An off-centre donor in a parabolic well and a perpendicular magnetic field

The confinement has ω_z = 1, and B = 0.2 lies along z. In effective atomic units and without spin, H = ½(p + A)² + ½(z − 2)² − 1/r, with A = (−0.1y, 0.1x, 0). Enclose E, the lowest level with L_z = m = −3, in the 3D continuum.

Bounds, including intermediate ones, are rounded outwards (lower ones down, upper ones up). Gaps and percentages come from the printed numbers.

In this sector H = H₀ − 1/r with H₀ = ½p² + 0.005ρ² + ½z² − 2z + 1.7, where ρ² = x² + y². Its transverse frequency is 0.1. Its spectrum in the sector starts at E₀ = 4·0.1 + 0.5·1 − 0.3 = 0.6.

Dropping the harmonic terms leaves the Coulomb level n = 4, so E ≥ −1/32 − 0.3. By the diamagnetic inequality, 0.415(p + A)² − 1/r ≥ −0.5/0.83. The rest of H is at least 0.2231, so E ≥ −0.3794. The tangent 0.005ρ² ≥ 0.2568 − 3.29875/ρ² turns |m| = 3 into 1.55 and n into 2.55, so dropping the well in z, E ≥ −0.1201. Giving 0.12p² to the attraction puts its level n = 4 at −0.03125/0.24. Then H₀ − 0.12p² starts at 0.9·√0.76 − 0.3 ≥ 0.4846. Together, E ≥ 0.3543. From above, the trial function r³ e^(−λr) with nℓ = 4f has ⟨H⟩ = 0.5λ² − 0.25λ + 1.7 + 1.35/λ², and λ = 1.3 gives E ≤ 3.0189.

To prove E ≥ ε, show that H − ε has no negative eigenvalue. For a share t of the kinetic energy, write H − ε = [t(p² + λ²)/2 − 1/r] + W. The bracket is diagonal in the Sturmians, which are Coulomb functions with the common exponent λ and ⟨1/r⟩ = 1. Its entries are tλn − 1, with n = radial nodes + ℓ + 1, so only the first few are negative. If W ≥ 0, then W ≥ WP(PWP)⁻¹PW for any projector P (Aronszajn), and with P on a few Sturmians that leaves a finite matrix. For one function φ, with w = ⟨s, Wφ⟩ on each Sturmian s, the determinant changes sign, so that one negative eigenvalue is lifted, if ⟨φ, Wφ⟩ + Σw²/(tλn − 1) < 0. Sturmians left out of a table have w = 0.

Take t = 0.21, λ = 1.1 and ε = 0.372. Then H₀ − 0.105p² starts at 0.9·√0.79 − 0.3 ≥ 0.49993. That is at least ε + tλ²/2 = 0.49905, so W ≥ 0. For the single Sturmian φ with nℓ = 4f,
  Wφ = [3.476/r + 0.723 + 0.005ρ² + ½z² − 2z]φ.
The table has each operator's element between s and φ at λ = 1. By scaling, w is their sum with the weights 0.723/1.1 ≈ 0.65727, 0.005/1.1³ ≈ 0.0037566, 0.5/1.1³ ≈ 0.37566 and −2/1.1² ≈ −1.6529, plus 3.476 for s = φ.
s (nℓ) | overlap | ρ² | z² | z | w | tλn − 1 | w²/(tλn − 1)
4f | 4 | 80 | 10 | 0 | 10.16 | −0.076 | −1358
5f | −√2 | −60√2 | −15√2/2 | 0 | −5.233 | 0.155 | 176.7
5g | 0 | 0 | 0 | 5√2 | −11.69 | 0.155 | 881.7
6f | 0 | 40 | 5 | 0 | 2.029 | 0.386 | 10.67
6g | 0 | 0 | 0 | −√5 | 3.696 | 0.386 | 35.39
6h | 0 | −8√5 | 8√5 | 0 | 6.653 | 0.386 | 114.7
7f | 0 | −4√30/3 | −√30/6 | 0 | −0.3704 | 0.617 | 0.2224
7h | 0 | 4√15/3 | −4√15/3 | 0 | −1.921 | 0.617 | 5.981
The last column and ⟨φ, Wφ⟩ = 10.16 add up to −120 < 0. That lifts the bracket's only negative entry, so E ≥ 0.372.

Now P takes all Sturmians with n ≤ N. The upper bound is Rayleigh–Ritz's in the same shells, with its own λ, and both are checked in interval arithmetic.
N | functions | λ | t | lower | upper | gap/binding | seconds, given λ
4 | 1 | 1.1 | 0.21 | 0.37 | 3.1 | 16 | 0.01
5 | 3 | 1.3 | 0.16 | 0.389 | 1.11 | 4.2 | 0.01
6 | 6 | 1.3 | 0.148 | 0.405 | 0.78 | 2.2 | 0.01
8 | 15 | 1.3 | 0.14 | 0.416 | 0.59 | 1.0 | 0.01
10 | 28 | 1.3 | 0.136 | 0.4216 | 0.511 | 0.53 | 0.02
13 | 55 | 1.5 | 0.109 | 0.4269 | 0.453 | 0.15 | 0.03
17 | 105 | 2 | 0.06943 | 0.42927 | 0.4338 | 0.027 | 0.05
23 | 210 | 2.5 | 0.04747 | 0.42997 | 0.43025 | 0.0016 | 0.2
31 | 406 | 3 | 0.0343 | 0.4300700 | 0.4300776 | 4.5e-5 | 1
39 | 666 | 4 | 0.0201 | 0.4300724 | 0.4300743 | 1.1e-5 | 3
The binding energy obeys 0.1699257 ≤ E₀ − E ≤ 0.1699276, and relative gaps use its lower end. The earlier lower bounds fall short of the best upper one by 448% (free atom), 476% (diamagnetic inequality), 324% (tangent), 45% (shared kinetic energy) and 34% (one-function projection).

Keeping only the lowest angular momenta, at N = 23 and the same λ, with t searched afresh:
max ℓ | its weight in ψ at N = 39 (uncertified) | lower | upper
3 | 0.4046 | 0.30 | 3.0
4 | 0.3490 | 0.349 | 1.04
5 | 0.0225 | 0.385 | 0.72
6 | 0.1132 | 0.399 | 0.68
7 | 0.0416 | 0.406 | 0.56

The best Ritz function's moments (uncertified), with the first trial's in brackets, are ⟨1/r⟩ ≈ 0.178 (0.325), ⟨ρ²⟩ ≈ 33.2 (11.8), ⟨z²⟩ ≈ 4.45 (1.48) and ⟨z⟩ ≈ 1.99 (0).

Varying the offset, which leaves E₀ the same:
offset | binding at least | at most
0.2 | 0.18491 | 0.18493
1.2 | 0.17896 | 0.17898
2 | 0.16992 | 0.16993
2.6 | 0.16197 | 0.16199

The sector's lowest level of H + gz is concave in g, and its slope is the mean ⟨z⟩. So the chords between lower bounds at ±g and E ≤ 0.4300743 enclose that mean.
g | lower at g | lower at −g | mean ≥ | ≤
0.6 | 1.4430353 | −0.9419840 | 1.68 | 2.29
0.06 | 0.5475159 | 0.3090376 | 1.957 | 2.018
0.006 | 0.4419785 | 0.4181302 | 1.9840 | 1.9907